Ternary alloy on the honeycomb lattice: how to share the energy among clusters

The infinite honeycomb lattice consists of the integer points (x, y) with x − y not divisible by 3, with metric R² = x² + xy + y². Each site holds an atom X, Y or Z. An X or Y has the energy −μ, and a pair of them has V, labelled by its symmetry class and species. Z has no energy.

class | R² | example | pairs per site
1 | 1 | (1,0) to (0,1) | 3/2

Bound the ground-state energy per site, E₀, for (V₁_XX, V₁_YY, V₁_XY, μ_X, μ_Y) = (2, 2, 1, 3, 1), (6, 6, 4, 1, 8) and (4, −3, −3, 2, 1).

With θ and P the fractions of sites and of ordered pairs that hold those species, the energy per site is E = (3/2)V₁_XX P₁_XX + (3/2)V₁_YY P₁_YY + 3V₁_XY P₁_XY − μ_X θ_X − μ_Y θ_Y. If a cluster's energy ε averages to E over its symmetry images, then E₀ ≥ min ε. Equal shares divide each coefficient by the number of such terms in the cluster. Optimized shares, from a linear program, move weight between terms that are congruent under the lattice's symmetries. Consistent marginals also allow differences of congruent products that are not in H, which average to zero too. Every bound is checked exactly on all states. The clusters need not be nested, and a site's letter also stands for its value.

sites | cluster | terms in θ_X, θ_Y, P₁_XX, P₁_YY, P₁_XY | states up to symmetry
2 | a (1,0), b (0,1) | 2, 2, 1, 1, 2 | 6
4 | a (1,−1), b (1,0), c (2,0), d (0,1) | 4, 4, 3, 3, 6 | 30
6 | a (1,0), b (2,0), c (0,1), d (2,1), e (0,2), f (1,2) | 6, 6, 6, 6, 12 | 92

The 2-site cluster can be checked by hand. The table below lists its states up to symmetry, with their sums of the terms in θ_X, θ_Y, P₁_XX, P₁_YY, P₁_XY, and their energies.
For (2, 2, 1, 3, 1), equal shares for (θ_X, θ_Y, P₁_XX, P₁_YY, P₁_XY) are (−3/2, −1/2, 3, 3, 3/2), which gives ε₁ ≥ −3/2.
For (6, 6, 4, 1, 8), equal shares are (−1/2, −4, 9, 9, 6), which gives ε₂ ≥ −4.
For (4, −3, −3, 2, 1), equal shares are (−1, −1/2, 6, −9/2, −9/2), which gives ε₃ ≥ −6.

ab | sums of its terms | 2ε₁ | 2ε₂ | 2ε₃
ZZ | 0, 0, 0, 0, 0 | 0 | 0 | 0
ZX | 1, 0, 0, 0, 0 | −3 | −1 | −2
ZY | 0, 1, 0, 0, 0 | −1 | −8 | −1
XX | 2, 0, 1, 0, 0 | 0 | 16 | 8
XY | 1, 1, 0, 0, 1 | −1 | 3 | −12
YY | 0, 2, 0, 1, 0 | 4 | 2 | −11

For (2, 2, 1, 3, 1), take species X where x − y ≡ 2 mod 3; otherwise species Z (2-site cell). Its moments (θ_X, θ_Y, P₁_XX, P₁_YY, P₁_XY) are (1/2, 0, 0, 0, 0), so E₀ ≤ −3/2. The table gives a lowest state of each cluster under equal shares, and its lower bounds. Gaps, in brackets, are relative to the ordering energy (a uniformly random configuration’s energy minus this one’s), −1/3 + 3/2 = 7/6. Consistent marginals gain nothing over optimized shares on these clusters. An entry “same” repeats the bound to its left.

sites | lowest state | equal | optimized
2 | ZX | −3/2 | same
4 | XZXX | −9/4 (64%) | −3/2
6 | ZXXZZX | −3/2 | same

So E₀ = −3/2. On 4 sites equal shares pick XZXX, which, averaged over the cluster's symmetries, gives ⟨bˣ⟩ = 0 but ⟨aˣ⟩ = 1 (aˣ is 1 if a holds X, and otherwise 0), although these are congruent.

For (6, 6, 4, 1, 8), take species Y where x − y ≡ 2 mod 3; otherwise species Z (2-site cell). Its moments are (0, 1/2, 0, 0, 0), so E₀ ≤ −4. Gaps, in brackets, are relative to the ordering energy, 1/3 + 4 = 13/3. Consistent marginals gain nothing over optimized shares on these clusters.

sites | lowest state | equal | optimized
2 | ZY | −4 | same
4 | YZYY | −6 (46%) | −4
6 | ZYYZZY | −4 | same

So E₀ = −4. On 4 sites equal shares pick YZYY, which gives ⟨bʸ⟩ = 0 but ⟨aʸ⟩ = 1.

For (4, −3, −3, 2, 1), take species Y where x − y ≡ 1 mod 3; otherwise species X (2-site cell). Its moments are (1/2, 1/2, 0, 0, 1/2), so E₀ ≤ −6. Gaps, in brackets, are relative to the ordering energy, −11/6 + 6 = 25/6. Consistent marginals gain nothing over optimized shares on these clusters.

sites | lowest state | equal | optimized
2 | XY | −6 | same
4 | XYXX | −25/4 (6.0%) | −6
6 | XYYXXY | −6 | same

So E₀ = −6. On 4 sites equal shares pick XYXX, which gives ⟨aˣbʸ⟩ = 1 but ⟨aʸbˣ⟩ = 0.

The linear programs for the two largest clusters took 0.05 s on 4 sites and 0.05 s on 6 sites.